Gap at charge neutrality in the continuum model of graphene twisted by 1.25°, with a sublattice mass

Write wave vectors in the basis of two unit moiré reciprocal vectors, the second 60° anticlockwise of the first, so that G has integer entries and K = (1/3, 1/3). In one valley and in meV, layer 1 has 375 σ·p + 15 σz with p = k + G + K, and layer 2 has 375 σ·p with p = k + G − K. Tunnelling from 2 to 1 is T = Σ (110 σ·n) exp(iq·r), over q = (−1/3, −1/3), (2/3, −1/3), (−1/3, 2/3), where n is q's direction turned anticlockwise by 90°. Number the bands in order as …, −1, 1, …, continuing from the bare cones. Bound Δ = min E₁(k) − max E₋₁(k).

Bounds, including those on ‖W‖ and |k| below, are rounded outwards (lower ones down, upper ones up). Percentages and bounds on Δ come from the printed numbers.

T has two off-diagonal entries, each 110 times a sum of three phases. So W, which is all of H but the kinetic term, has ‖W‖ ≤ 3×110 + 15 = 345.

H has no lowest level, so a truncated matrix A gives no bound by itself. In the window |E| < 28, and for |k| ≤ 0.578, an omitted wave keeps a margin d = 375(|G ± K| − 0.578) − 345 − 28. If every d is positive, the omitted block of H − E has an inverse between ±1/d, even while W is being switched on. So by the Schur complement, with N states kept, bands −1 and 1 lie between levels N/2 and N/2 + 1 of A − R and the same levels of A + R, where R = Σ W|p⟩⟨p|W/d over the omitted states. A bound counts only if it falls inside the window. Where a coarse search puts the edges:

states | least d | E₋₁ at K, in A | certified | E₁ at K, in A | certified
24 | 375(√(7/3) − 0.578) − 373 ≈ −17 | −6.29 | no bound | 6.29 | no bound
48 | 375(√(13/3) − 0.578) − 373 ≈ 191 | −6.17 | [−7.8, −4.5] | 6.17 | [4.5, 7.8]
108 | 375(√(25/3) − 0.578) − 373 ≈ 493 | −6.210 | [−6.212, −6.209] | 6.210 | [6.209, 6.212]

In A, E₋₁ is too low with 24 states and too high with 48 states, and E₁ is too low with 48 states and too high with 24 states. Threefold rotations leave 1/3 of the zone, a polygon with corners Γ = (0, 0), M′ = (1/2, −1/2), M = (0, 1/2), K′ = (2/3, −1/3) and K = (1/3, 1/3).

k | bare cones | E₋₁ | E₁
Γ | −217, 217 | [−24.3, −24.2] | [24.2, 24.3]
M′ | −108, 108 | [−12.4, −12.3] | [12.3, 12.4]
K | 0, 0 | [−6.3, −6.2] | [6.2, 6.3]
K′ | 0, 0 | [−8.8, −8.7] | [8.7, 8.8]

A is affine in k. On a triangle, the top Ritz value of A + R in the centre's states up to band −1 is convex, and so greatest at a corner. Six triangles give E₋₁ ≤ 15.5:

corners | top Ritz value there
Γ, M, K | 15.1, 0.1, 13.7
Γ, (1/3, −1/6), (1/6, 1/6) | −13.5, −5.8, −5.4
Γ, M′, K′ | 15.5, −0.2, 11.5
(1/6, 1/6), (1/3, −1/6), K | −11.8, 3.7, 13.7
(1/3, −1/6), (1/2, 0), K | 3.6, −9.3, 12.5
(1/3, −1/6), K′, (1/2, 0) | −6.1, 0.6, −4.3

For E₁, add to A − R a large multiple of the projector on the centre's states up to band −1. By its rank, the least eigenvalue is still at most the level that bounds E₁. That is concave, and so least at a corner. Six triangles give E₁ ≥ −15.8:

corners | least eigenvalue there
Γ, M, K | −15.4, −0.2, −13.9
Γ, (1/3, −1/6), (1/6, 1/6) | 13.4, 5.7, 5.3
Γ, M′, K′ | −15.8, 0.1, −11.7
(1/6, 1/6), (1/3, −1/6), K | 11.8, −3.8, −13.9
(1/3, −1/6), (1/2, 0), K | −3.8, 9.3, −12.7
(1/3, −1/6), K′, (1/2, 0) | 6.0, −0.7, 4.2

Conversely, E₋₁ ≥ −6.2114 at K and E₁ ≤ 6.2114 there too, so Δ ≤ 12.4228. The slack is the distance to that, as a share of its size. Now bisect the worst cell repeatedly, each half keeping its parent's bound if that is better.

triangles | max E₋₁ ≤ | min E₁ ≥ | Δ ≥ | slack | time
6 + 6 | 15.5 | −15.8 | −31.3 | 352% | 0.2 s
24 + 24 | −0.2 | 0.1 | 0.3 | 98% | 1.0 s
100 + 100 | −6.2091 | 6.2091 | 12.4182 | 0.037% | 4.6 s

So 12.4182 ≤ Δ ≤ 12.4228 meV. Discarding the cells whose bounds rule them out puts the maximum within 0.0091 of K and the minimum within 0.0091 of K, up to symmetry.